The saturation field of a spin-½ Heisenberg strip with four sites, two squares and three pentagons per cell

Each cell n ∈ ℤ has spins aₙ, bₙ, cₙ and dₙ of length ½ (ħ = 1), and

H = H₀ − h Sᶻ_total, with H₀ = Σₙ [aₙ·cₙ + cₙ·aₙ₊₁ + aₙ·dₙ + bₙ·aₙ₊₁ + bₙ·dₙ + cₙ·bₙ₊₁ + dₙ·cₙ₊₁].

Bracket h_sat, the least h at which the polarized state is a ground state.

Upper bounds are rounded up.

The polarized state has ⟨H₀⟩ = 1.75 per cell. A magnon (one spin lowered by a step) of momentum k costs an eigenvalue of h + T, where the Hermitian matrix T has

T_aa = −2, T_bb = −1.5, T_cc = −2, T_dd = −1.5, T_ab = 0.5 e^(−ik), T_ac = 0.5 (1 + e^(−ik)), T_ad = 0.5, T_bc = 0.5 e^(−ik), T_bd = 0.5, T_cd = 0.5 e^(−ik).

With u = cos k, det(h + T) = h⁴ − 7h³ − 0.5uh² + 16.5h² + 1.5u²h + 2.25uh − 15.75h − 0.5u³ − 2.5u² − 2.125u + 5.125. This is h(h − 3)(h − 2)² at k = 0 and (h² − 4h + 3.5)(h² − 3h + 1.5) at k = π. Over all k, the largest root in h occurs at k ≈ 0.489π. Below it a magnon lowers the energy, so h_sat ≥ h₁ ≈ 3.31600.

For each spin let ν = ½ − Sᶻ and β = S⁺. Then, summing the quadratic form over sites, H = const + β†(h + T)β + V, with

V = Σₙ [ν(aₙ)ν(cₙ) + ν(cₙ)ν(aₙ₊₁) + ν(aₙ)ν(dₙ) + ν(bₙ)ν(aₙ₊₁) + ν(bₙ)ν(dₙ) + ν(cₙ)ν(bₙ₊₁) + ν(dₙ)ν(cₙ₊₁)].

Every part is nonnegative at h₁, so h_sat = h₁ exactly.

For comparison, H is the sum of the translates of

K = a₂·c₂ + c₁·a₂ + a₂·d₂ + b₁·a₂ + (1/2) (b₁·d₁ + b₂·d₂) + c₁·b₂ + d₁·c₂ − h[aᶻ₂ + (1/2) (bᶻ₁ + bᶻ₂ + cᶻ₁ + cᶻ₂ + dᶻ₁ + dᶻ₂)],

whose polarized state lies below all its states with 1, 2, 3 and 4 magnons beyond h ≈ 3.61803, 3.205, 2.717 and 2.230 respectively (no larger number needs more than the highest of these), so h_sat ≤ 3.619. Adding to K the best terms that cancel between translates gives 3.31601.

With coupling g on dₙ·cₙ₊₁, the cluster a₁…a₃ confirms each h₁ as h_sat to 0.00001:

g | h₁ | reached at
−1 | 2.8317 | k ≈ 0.205π
0.25 | 3.0254 | k ≈ 0.439π
0.5 | 3.1061 | k ≈ 0.463π
1.5 | 3.5903 | k ≈ 0.501π
2 | 3.9222 | k ≈ 0.507π
3 | 4.7091 | k ≈ 0.509π